Weighted clusters for the SU(4) Heisenberg model on the triangle-decorated kagome lattice, J = (1, 1)

SU(4) spins, each with four colours, sit on the infinite kagome lattice with an extra site joined to both ends of every bond. Its 2D cell has nine sites (A1 to A3, B1 to B6), and A2(0,1) is A2 shifted by (0,1) cells. Each cell's 18 bonds form two symmetry classes:
class 1, J₁ = 1: A1–A2, A1–A2(0,1), A1–A3, A1–A3(−1,1), A2–A3, A2–A3(−1,0) (original bonds, making a connected net)
class 2, J₂ = 1: A1–B1, A1–B3, A1–B4(−1,1), A1–B5, A2–B1(0,−1), A2–B2, A2–B3, A2–B6(−1,0), A3–B2, A3–B4, A3–B5, A3–B6 (making a connected net)
H = Σ J Pᵢⱼ counts each bond once. Pᵢⱼ swaps two sites' colours. Bound the ground-state energy per site, e.

Bounds are rounded outwards (lower ones down, upper ones up), and a tiny safety margin can shift even round values. Gaps and percentages come from the printed numbers.

Let p₁, p₂ be the means of ⟨P⟩ over each class. Then e = (2/3)p₁ + (4/3)p₂. The contents of Young diagrams with at most four rows show 4p₂ ≥ −3 on a four-arm star (A1, B1, B3, B5, B4(−1,1)) and 4p₁ + 4p₂ ≥ −3 on an eight-arm star. Multiplying by 1/6 and 1/6 and summing gives e ≥ −1.0000.

Any state bounds e from above. These repeat a unit along the given cell vectors, perhaps with commuting or disjoint gates on top, so that interval arithmetic can evaluate them on the infinite lattice.
optimized unit | repeated by | e ≤
nine unentangled spins | (1,0) (0,1) | 10⁻⁶
two 8-site and two 1-site clusters | (1,0) (1,−2) | −0.6077
two 8-site and two 1-site clusters joined by six 2-site gates | (1,0) (1,−2) | −0.6410

For Anderson's cluster bound, spread one cell's total couplings, 6 for p₁ and 12 for p₂, over the matching terms in a cluster, to make an operator W. Averaged over its symmetry copies, ⟨W⟩ = 9e in the ground state, so e ≥ λ/9 for its lowest eigenvalue λ. The weights can be tuned, and other terms added with weights that cancel over equivalent places, since neither changes that average. These are five of 38 clusters tried with tuned weights, each the best trade-off of bound and simplicity in its size range, except III, picked as a weaker contrast:
I, a class-1 triangle with two of its 15 neighbours: A1, A2, A3, B2, B3
II, a class-2 bond with five of its seven neighbours: A1, B1, A2(0,1), A3(−1,1), B4(−1,1), B5, B3
III, A1 with four of its eight neighbours and two further sites: A1, A2, A3, A2(0,1), A3(−1,1), B2, B6(−1,1)
IV, a class-2 bond with six of its seven neighbours: A1, B1, A2(0,1), A3(−1,1), B4(−1,1), B5, A3, B3
V, a class-1 triangle with seven of its 15 neighbours: A1, A2, A3, B5, B2, B3, A1(0,−1), A3(−1,0), B1(0,−1), B6(−1,0)

The table has certified lower bounds on e, with the number of free weights in brackets. The gap is from a row's best bound to the best trial state's energy, relative to 1.1410, that state's depth below the infinite-temperature energy 0.5.
cluster | sites | bonds by class | equal weights | tuned weights | added pair terms | added three-site terms | gap | seconds
I | 5 | 3+4 | −1.5394 | −1.4156 (2) | none free | −1.4156 (3) | 68% | 0.2
II | 7 | 3+6 | −1.2032 | −1.0001 (3) | −1.0001 (4) | −1.0001 (7) | 31% | 0.5
III | 7 | 6+4 | −1.7852 | −1.5370 (1) | none free | none free | 79% | 0.5
IV | 8 | 4+7 | −1.1751 | −0.9324 (9) | −0.9284 (18) | −0.9158 (51) | 24% | 2
V | 10 | 6+10 | −1.1756 | −0.8914 (7) | −0.8877 (13) | not run | 22% | 10
On V, tuned weights close 53% of the gap from −1.1756 and added pair terms 0.69%. The 5 sites of I beat the 7 of III by 0.1214.

Number the sites of V from 1 to 10. Each row's terms share its weight evenly.
for | terms | equal weight | mean in a ground state of that W | tuned weight
p₁ | 1–2, 2–3 | 2 | 0.058 | 2.97
p₁ | 1–3 | 1 | −0.784 | 0.03
p₁ | 2–7, 2–8 | 2 | −0.651 | 2.94
p₁ | 7–8 | 1 | −0.620 | 0.06
p₂ | 1–4, 3–4 | 2.4 | −0.883 | 0.15
p₂ | 1–6, 3–5 | 2.4 | −0.802 | 0.46
p₂ | 2–5, 2–6 | 2.4 | −0.242 | 5.46
p₂ | 2–9, 2–10 | 2.4 | −0.510 | 5.46
p₂ | 7–9, 8–10 | 2.4 | −0.892 | 0.47
Equal weights let p₂ be −0.892 on 7–9 but −0.242 on the equivalent 2–5. Tuning gives these two terms the weights 0.24 and 2.7, and both means become −0.625 in a mixture of the tuned W's lowest states. For the Young diagrams [4,3,2,1], [4,4,1,1], [4,2,2,2], [5,3,1,1], [3,3,3,1], W's lowest levels are −8.0218, −7.9673, −7.8745, −7.8615, −7.8533, and no other sector goes below the least of them. With these rounded weights, interval Cholesky factorization proves W ≥ −8.0218, so e ≥ −0.8914.

That optimum still tells apart operators that the lattice makes equivalent. Added terms equalize the set below, the best of up to four tried, using two of the six further free weights.
added terms | mean beforehand | weight
P on 1–5, 3–6 | 0.639 | 0.089
P on 2–4 | 0.447 | −0.212
P on 7–10, 8–9 | 0.643 | 0.123
The nine earlier weights are now 2.902, 0.077, 2.894, 0.127, 0.207, 0.497, 5.422, 5.37, 0.504. With this rounding, W ≥ −7.9892, so e ≥ −0.8877, a gain of 0.0037.

So −0.8877 ≤ e ≤ −0.6410, which is 0.6410 to 0.8877 below the unentangled state's 0.
uncertified mean | optimum of cluster V | best trial state | difference × coefficient in e
p₁ | −0.0871 | 0.0331 | 0.0801
p₂ | −0.6222 | −0.4973 | 0.1665
The last column adds up to 0.2466, which differs from cluster V's gap of 0.2467 owing to rounding.

Retuning cluster IV, without added terms, at other values of J₂ gives these bounds, beside its uncertified means:
J₂ | e ≥ | p₁ | p₂
0.25 | −0.6134 | −0.95 | 0.06
0.5 | −0.6289 | −0.81 | −0.13
0.75 | −0.7302 | −0.22 | −0.58
1.25 | −1.1440 | −0.11 | −0.64
1.5 | −1.3604 | −0.08 | −0.65
2 | −1.8009 | −0.04 | −0.67
Used as a trial state at another J₂, the original ground state has energy e + ((4/3)p₂)(J₂ − 1), which can't be below that row's bound. Since e ≤ −0.6410, J₂ = 2 gives p₂ ≥ (−1.8009 + 0.6410)/(4/3) ≥ −0.870 and J₂ = 0.25 gives p₂ ≤ (−0.6134 + 0.6410)/(−1) ≤ −0.027.